Bounding H² instead of H: an Ising model with transverse fields on some sites on a star with four arms

Each site has a spin ½ with Pauli matrices X, Y, Z, and a string is a product of these. Enclose the lowest eigenvalue E₀ of
  (a) H = −Z₁Z₂ − Z₁Z₃ − Z₁Z₄ − Z₁Z₅ − 2X₁ − 2X₄
  (b) H = −Z₁Z₂ − 2Z₁Z₃ − Z₁Z₄ − 2Z₁Z₅ − 2X₁ − 2X₃ − 2X₅
  (c) H = Z₁Z₂ + Z₁Z₃ + Z₁Z₄ + Z₁Z₅ − 2X₁ − 4X₂ − 3X₅

Bounds are rounded outwards (lower ones down, upper ones up). Percentages come from the rounded numbers as printed.

(a) A sum Σ aP of mutually anticommuting strings squares to Σ a², so it is at least −√(Σ a²). Splitting the terms into such groups,
  −2X₁ − Z₁Z₂ ≥ −√(4 + 1) = −√5
  −2X₄ − Z₁Z₄ ≥ −√(4 + 1) = −√5
  −Z₁Z₃ − Z₁Z₅ ≥ −2 (term by term)
and E₀ ≥ −2 − 2√5 ≥ −6.4722.

In H², only commuting pairs leave cross terms:
  2(−Z₁Z₂)(−Z₁Z₃) = 2Z₂Z₃
  2(−Z₁Z₂)(−Z₁Z₄) = 2Z₂Z₄
  2(−Z₁Z₂)(−Z₁Z₅) = 2Z₂Z₅
  2(−Z₁Z₂)(−2X₄) = 4Z₁Z₂X₄
  2(−Z₁Z₃)(−Z₁Z₄) = 2Z₃Z₄
  2(−Z₁Z₃)(−Z₁Z₅) = 2Z₃Z₅
  2(−Z₁Z₃)(−2X₄) = 4Z₁Z₃X₄
  2(−Z₁Z₄)(−Z₁Z₅) = 2Z₄Z₅
  2(−Z₁Z₅)(−2X₄) = 4Z₁X₄Z₅
  2(−2X₁)(−2X₄) = 8X₁X₄
So H² = 12 + 2Z₂Z₃ + 2Z₂Z₄ + 2Z₂Z₅ + 4Z₁Z₂X₄ + 2Z₃Z₄ + 2Z₃Z₅ + 4Z₁Z₃X₄ + 2Z₄Z₅ + 4Z₁X₄Z₅ + 8X₁X₄.

Grouping again,
  8X₁X₄ + 4Z₁Z₂X₄ + 2Z₂Z₄ ≤ √(64 + 16 + 4) = 2√21
  4Z₁Z₃X₄ + 2Z₃Z₄ ≤ √(16 + 4) = 2√5
  4Z₁X₄Z₅ + 2Z₄Z₅ ≤ √(16 + 4) = 2√5
  2Z₂Z₃ + 2Z₂Z₅ + 2Z₃Z₅ ≤ 6 (term by term)
Thus H² ≤ 18 + 4√5 + 2√21 and E₀ ≥ −6.0092.

For an upper bound, take these blocks side by side (unnormalized, with Z = 1 on ↑):
  |↑↓↓⟩ + 4|↓↓↓⟩ on sites 1, 3 and 5, with ⟨X₁⟩ = 8/17, ⟨Z₁⟩ = −15/17, ⟨Z₁Z₃⟩ = ⟨Z₁Z₅⟩ = 15/17
  |↓⟩ on site 2, with ⟨Z₂⟩ = −1
  2|↑⟩ + 3|↓⟩ on site 4, with ⟨X₄⟩ = 12/13, ⟨Z₄⟩ = −5/13
A term's mean is the product of its parts' means in the blocks. This gives ⟨H⟩ = −(−15/17)·(−1) − 15/17 − (−15/17)·(−5/13) − 15/17 − 2·(8/17) − 2·(12/13) = −1276/221 ≤ −5.7737.

Hence −6.0092 ≤ E₀ ≤ −5.7737, a gap of 4.1% of the trial energy's depth below the spectrum's mean (at 0). Numerically (uncertified) E₀ ≈ −5.7983, so the lower bound has 90% of the slack.

(b) Grouping the terms,
  −2X₁ − Z₁Z₂ ≥ −√(4 + 1) = −√5
  −2X₃ − 2Z₁Z₃ ≥ −√(4 + 4) = −2√2
  −2X₅ − 2Z₁Z₅ ≥ −√(4 + 4) = −2√2
  −Z₁Z₄ ≥ −1
and E₀ ≥ −1 − 4√2 − √5 ≥ −8.8930.

The cross terms are
  2(−Z₁Z₂)(−2Z₁Z₃) = 4Z₂Z₃
  2(−Z₁Z₂)(−Z₁Z₄) = 2Z₂Z₄
  2(−Z₁Z₂)(−2Z₁Z₅) = 4Z₂Z₅
  2(−Z₁Z₂)(−2X₃) = 4Z₁Z₂X₃
  2(−Z₁Z₂)(−2X₅) = 4Z₁Z₂X₅
  2(−2Z₁Z₃)(−Z₁Z₄) = 4Z₃Z₄
  2(−2Z₁Z₃)(−2Z₁Z₅) = 8Z₃Z₅
  2(−2Z₁Z₃)(−2X₅) = 8Z₁Z₃X₅
  2(−Z₁Z₄)(−2Z₁Z₅) = 4Z₄Z₅
  2(−Z₁Z₄)(−2X₃) = 4Z₁X₃Z₄
  2(−Z₁Z₄)(−2X₅) = 4Z₁Z₄X₅
  2(−2Z₁Z₅)(−2X₃) = 8Z₁X₃Z₅
  2(−2X₁)(−2X₃) = 8X₁X₃
  2(−2X₁)(−2X₅) = 8X₁X₅
  2(−2X₃)(−2X₅) = 8X₃X₅
So H² = 22 + 4Z₂Z₃ + 2Z₂Z₄ + 4Z₂Z₅ + 4Z₁Z₂X₃ + 4Z₁Z₂X₅ + 4Z₃Z₄ + 8Z₃Z₅ + 8Z₁Z₃X₅ + 4Z₄Z₅ + 4Z₁X₃Z₄ + 4Z₁Z₄X₅ + 8Z₁X₃Z₅ + 8X₁X₃ + 8X₁X₅ + 8X₃X₅.

Grouping again,
  8X₁X₃ + 4Z₁Z₂X₃ + 4Z₂Z₃ ≤ √(64 + 16 + 16) = 4√6
  4Z₁X₃Z₄ + 8X₁X₅ + 8Z₁Z₃X₅ + 8Z₃Z₅ ≤ √(16 + 64 + 64 + 64) = 4√13
  4Z₃Z₄ + 8X₃X₅ + 8Z₁X₃Z₅ ≤ √(16 + 64 + 64) = 12
  4Z₁Z₂X₅ + 4Z₄Z₅ ≤ √(16 + 16) = 4√2
  4Z₁Z₄X₅ + 4Z₂Z₅ ≤ √(16 + 16) = 4√2
  2Z₂Z₄ ≤ 2
Thus H² ≤ 36 + 8√2 + 4√6 + 4√13 and E₀ ≥ −8.4578.

For an upper bound, take these blocks side by side:
  5|↑↑↑⟩ + 2|↑↑↓⟩ + 2|↑↓↑⟩ + |↑↓↓⟩ + |↓↑↑⟩ + |↓↑↓⟩ + |↓↓↑⟩ + |↓↓↓⟩ on sites 1, 3 and 5, with ⟨X₁⟩ = 10/19, ⟨Z₁⟩ = 15/19, ⟨X₃⟩ = ⟨X₅⟩ = 14/19, ⟨Z₁Z₃⟩ = ⟨Z₁Z₅⟩ = 12/19
  |↑⟩ on site 2, with ⟨Z₂⟩ = 1
  |↑⟩ on site 4, with ⟨Z₄⟩ = 1
This gives ⟨H⟩ = −15/19 − 2·(12/19) − 15/19 − 2·(12/19) − 2·(10/19) − 2·(14/19) − 2·(14/19) = −154/19 ≤ −8.1052.

Hence −8.4578 ≤ E₀ ≤ −8.1052, a gap of 4.4% of the trial energy's depth below the spectrum's mean (at 0). Numerically E₀ ≈ −8.1497, so the lower bound has 87% of the slack.

(c) Grouping the terms,
  −2X₁ + Z₁Z₃ ≥ −√(4 + 1) = −√5
  −4X₂ + Z₁Z₂ ≥ −√(16 + 1) = −√17
  −3X₅ + Z₁Z₅ ≥ −√(9 + 1) = −√10
  Z₁Z₄ ≥ −1
and E₀ ≥ −1 − √5 − √10 − √17 ≥ −10.5215.

The cross terms are
  2(Z₁Z₂)(Z₁Z₃) = 2Z₂Z₃
  2(Z₁Z₂)(Z₁Z₄) = 2Z₂Z₄
  2(Z₁Z₂)(Z₁Z₅) = 2Z₂Z₅
  2(Z₁Z₂)(−3X₅) = −6Z₁Z₂X₅
  2(Z₁Z₃)(Z₁Z₄) = 2Z₃Z₄
  2(Z₁Z₃)(Z₁Z₅) = 2Z₃Z₅
  2(Z₁Z₃)(−4X₂) = −8Z₁X₂Z₃
  2(Z₁Z₃)(−3X₅) = −6Z₁Z₃X₅
  2(Z₁Z₄)(Z₁Z₅) = 2Z₄Z₅
  2(Z₁Z₄)(−4X₂) = −8Z₁X₂Z₄
  2(Z₁Z₄)(−3X₅) = −6Z₁Z₄X₅
  2(Z₁Z₅)(−4X₂) = −8Z₁X₂Z₅
  2(−2X₁)(−4X₂) = 16X₁X₂
  2(−2X₁)(−3X₅) = 12X₁X₅
  2(−4X₂)(−3X₅) = 24X₂X₅
So H² = 33 + 2Z₂Z₃ + 2Z₂Z₄ + 2Z₂Z₅ − 6Z₁Z₂X₅ + 2Z₃Z₄ + 2Z₃Z₅ − 8Z₁X₂Z₃ − 6Z₁Z₃X₅ + 2Z₄Z₅ − 8Z₁X₂Z₄ − 6Z₁Z₄X₅ − 8Z₁X₂Z₅ + 16X₁X₂ + 12X₁X₅ + 24X₂X₅.

Grouping again,
  16X₁X₂ − 8Z₁X₂Z₃ + 2Z₂Z₃ ≤ √(256 + 64 + 4) = 18
  −8Z₁X₂Z₄ + 12X₁X₅ − 6Z₁Z₂X₅ + 2Z₂Z₅ ≤ √(64 + 144 + 36 + 4) = 2√62
  2Z₂Z₄ + 24X₂X₅ − 8Z₁X₂Z₅ ≤ √(4 + 576 + 64) = 2√161
  −6Z₁Z₃X₅ + 2Z₃Z₅ ≤ √(36 + 4) = 2√10
  −6Z₁Z₄X₅ + 2Z₄Z₅ ≤ √(36 + 4) = 2√10
  2Z₃Z₄ ≤ 2
Thus H² ≤ 53 + 4√10 + 2√62 + 2√161 and E₀ ≥ −10.3332.

For an upper bound, take these blocks side by side:
  5|↑↑↓⟩ + 6|↑↓↓⟩ + 2|↓↑↓⟩ + 2|↓↓↓⟩ on sites 1, 2 and 3, with ⟨X₁⟩ = 44/69, ⟨Z₁⟩ = 53/69, ⟨X₂⟩ = 68/69, ⟨Z₁Z₂⟩ = −11/69, ⟨Z₁Z₃⟩ = −53/69
  |↓⟩ on site 4, with ⟨Z₄⟩ = −1
  3|↑⟩ + 4|↓⟩ on site 5, with ⟨X₅⟩ = 24/25, ⟨Z₅⟩ = −7/25
This gives ⟨H⟩ = −11/69 − 53/69 + (53/69)·(−1) + (53/69)·(−7/25) − 2·(44/69) − 4·(68/69) − 3·(24/25) ≤ −10.0081.

Hence −10.3332 ≤ E₀ ≤ −10.0081, a gap of 3.2% of the trial energy's depth below the spectrum's mean (at 0). Numerically E₀ ≈ −10.0521, so the lower bound has 86% of the slack.